Energy bounds for the spin-½ XX chain with bonds from the substitution A → AB, B → BBBA

An infinite chain has spins Sₙ of length ½ (ħ = 1). A bond of type A adds SˣₙSˣₙ₊₁ + SʸₙSʸₙ₊₁ to H, and one of type B adds 0.75 (SˣₙSˣₙ₊₁ + SʸₙSʸₙ₊₁). The letters are those of the infinite word that A → AB, B → BBBA generates. Bound the ground-state energy per site, e.

Bounds are rounded outwards (lower ones down, upper ones up). Gaps come from the printed bounds.

The word begins ABBBBABBBABBBABBBAABBBBA. The letter counts transform by [[1, 1], [1, 3]], with leading eigenvalue 2 + √2, so A and B have frequencies (2 − √2)/2 and √2/2. Counting longer words in the substituted ones gives theirs likewise. Share each term equally among the windows of three spins that hold it. H is the sum of the windows' operators, so e is at least the mean of their lowest levels.

bonds | frequency | operator | lowest level
AA | (8 − 5√2)/14 | 0.5 (Sˣ₁Sˣ₂ + Sʸ₁Sʸ₂) + 0.5 (Sˣ₂Sˣ₃ + Sʸ₂Sʸ₃) | −√2/4 ≈ −0.3536
AB | (3 − √2)/7 | 0.5 (Sˣ₁Sˣ₂ + Sʸ₁Sʸ₂) + 0.375 (Sˣ₂Sˣ₃ + Sʸ₂Sʸ₃) | −0.3125
BA | (3 − √2)/7 | 0.375 (Sˣ₁Sˣ₂ + Sʸ₁Sʸ₂) + 0.5 (Sˣ₂Sˣ₃ + Sʸ₂Sʸ₃) | −0.3125
BB | (−6 + 9√2)/14 | 0.375 (Sˣ₁Sˣ₂ + Sʸ₁Sʸ₂) + 0.375 (Sˣ₂Sˣ₃ + Sʸ₂Sʸ₃) | −3√2/16 ≈ −0.2652

So e ≥ −0.2925.

On five spins equal shares give −0.2825. Shares may depend on the word, if they still add up along the chain. These optimized and rounded ones do better:

bonds | frequency | operator | lowest level
AABA | (13 − 9√2)/14 | 0.2 (Sˣ₁Sˣ₂ + Sʸ₁Sʸ₂) + 0.34 (Sˣ₂Sˣ₃ + Sʸ₂Sʸ₃) + 0.22 (Sˣ₃Sˣ₄ + Sʸ₃Sʸ₄) + 0.14 (Sˣ₄Sˣ₅ + Sʸ₄Sʸ₅) | −0.3020
AABB | (−5 + 4√2)/14 | 0.2 (Sˣ₁Sˣ₂ + Sʸ₁Sʸ₂) + 0.36 (Sˣ₂Sˣ₃ + Sʸ₂Sʸ₃) + 0.32 (Sˣ₃Sˣ₄ + Sʸ₃Sʸ₄) + 0.17 (Sˣ₄Sˣ₅ + Sʸ₄Sʸ₅) | −0.3502
ABAB | (13 − 9√2)/14 | 0.12 (Sˣ₁Sˣ₂ + Sʸ₁Sʸ₂) + 0.2 (Sˣ₂Sˣ₃ + Sʸ₂Sʸ₃) + 0.36 (Sˣ₃Sˣ₄ + Sʸ₃Sʸ₄) + 0.17 (Sˣ₄Sˣ₅ + Sʸ₄Sʸ₅) | −0.2873
ABBB | (−1 + √2)/2 | 0.1 (Sˣ₁Sˣ₂ + Sʸ₁Sʸ₂) + 0.18 (Sˣ₂Sˣ₃ + Sʸ₂Sʸ₃) + 0.2 (Sˣ₃Sˣ₄ + Sʸ₃Sʸ₄) + 0.11 (Sˣ₄Sˣ₅ + Sʸ₄Sʸ₅) | −0.1968
BAAB | (8 − 5√2)/14 | 0.14 (Sˣ₁Sˣ₂ + Sʸ₁Sʸ₂) + 0.32 (Sˣ₂Sˣ₃ + Sʸ₂Sʸ₃) + 0.34 (Sˣ₃Sˣ₄ + Sʸ₃Sʸ₄) + 0.15 (Sˣ₄Sˣ₅ + Sʸ₄Sʸ₅) | −0.3169
BABB | (−2 + 3√2)/14 | 0.18 (Sˣ₁Sˣ₂ + Sʸ₁Sʸ₂) + 0.4 (Sˣ₂Sˣ₃ + Sʸ₂Sʸ₃) + 0.3 (Sˣ₃Sˣ₄ + Sʸ₃Sʸ₄) + 0.17 (Sˣ₄Sˣ₅ + Sʸ₄Sʸ₅) | −0.3519
BBAA | (8 − 5√2)/14 | 0.16 (Sˣ₁Sˣ₂ + Sʸ₁Sʸ₂) + 0.34 (Sˣ₂Sˣ₃ + Sʸ₂Sʸ₃) + 0.38 (Sˣ₃Sˣ₄ + Sʸ₃Sʸ₄) + 0.2 (Sˣ₄Sˣ₅ + Sʸ₄Sʸ₅) | −0.3602
BBAB | (−15 + 12√2)/14 | 0.16 (Sˣ₁Sˣ₂ + Sʸ₁Sʸ₂) + 0.3 (Sˣ₂Sˣ₃ + Sʸ₂Sʸ₃) + 0.4 (Sˣ₃Sˣ₄ + Sʸ₃Sʸ₄) + 0.17 (Sˣ₄Sˣ₅ + Sʸ₄Sʸ₅) | −0.3453
BBBA | (−1 + √2)/2 | 0.1 (Sˣ₁Sˣ₂ + Sʸ₁Sʸ₂) + 0.22 (Sˣ₂Sˣ₃ + Sʸ₂Sʸ₃) + 0.16 (Sˣ₃Sˣ₄ + Sʸ₃Sʸ₄) + 0.1 (Sˣ₄Sˣ₅ + Sʸ₄Sʸ₅) | −(5 + √210)/100 ≈ −0.1949
BBBB | (8 − 5√2)/14 | 0.1 (Sˣ₁Sˣ₂ + Sʸ₁Sʸ₂) + 0.28 (Sˣ₂Sˣ₃ + Sʸ₂Sʸ₃) + 0.26 (Sˣ₃Sˣ₄ + Sʸ₃Sʸ₄) + 0.11 (Sˣ₄Sˣ₅ + Sʸ₄Sʸ₅) | −0.2508

So e ≥ −0.2756.

From above, cut the chain into blocks in symmetrized ground states, so that cut bonds average to zero. For example, open blocks have ground energies −0.500 for A, −0.375 for B, −1.008 for AAB, −1.068 for ABA, −0.952 for ABB, −0.901 for BAB and −0.839 for BBB. Optimized cuts give e ≤ −0.213 for blocks of up to 2 spins, −0.235 for 4, −0.244 for 6, −0.250 for 8, −0.252 for 10, −0.254 for 12 and −0.255 for 14. With up to six, the main blocks are ABBBA (31% of the spins), BBABB (26%) and BBAAB (16%). After 5 substitutions A and B become blocks of 232 and 560 spins that tile the chain with the frequencies of A and B. On them, matrix-product states of bond dimension 16 have energies of at most −61.03 and −147.39, so the mean energy over the mean length gives e ≤ −0.263.

In the optimized lower bounds below, each window may pass to the next any operator on their common spins, which can beat the shares printed above. A gap is the distance to −0.263, as a fraction of |e| ≈ 0.263.

spins | words | equal shares | gap | optimized | gap | time
3 | 4 | −0.2925 | 11% | −0.2925 | 11% | 0.1 s
4 | 7 | −0.308 | 17% | −0.292 | 11% | 0.5 s
5 | 10 | −0.2825 | 7.4% | −0.2754 | 4.7% | 1 s
6 | 13 | −0.289 | 9.9% | −0.2753 | 4.7% | 3 s

Hence −0.2753 ≤ e ≤ −0.263. The lower bound comes from the optimized windows of six spins in this table, by a separate certificate that is not printed.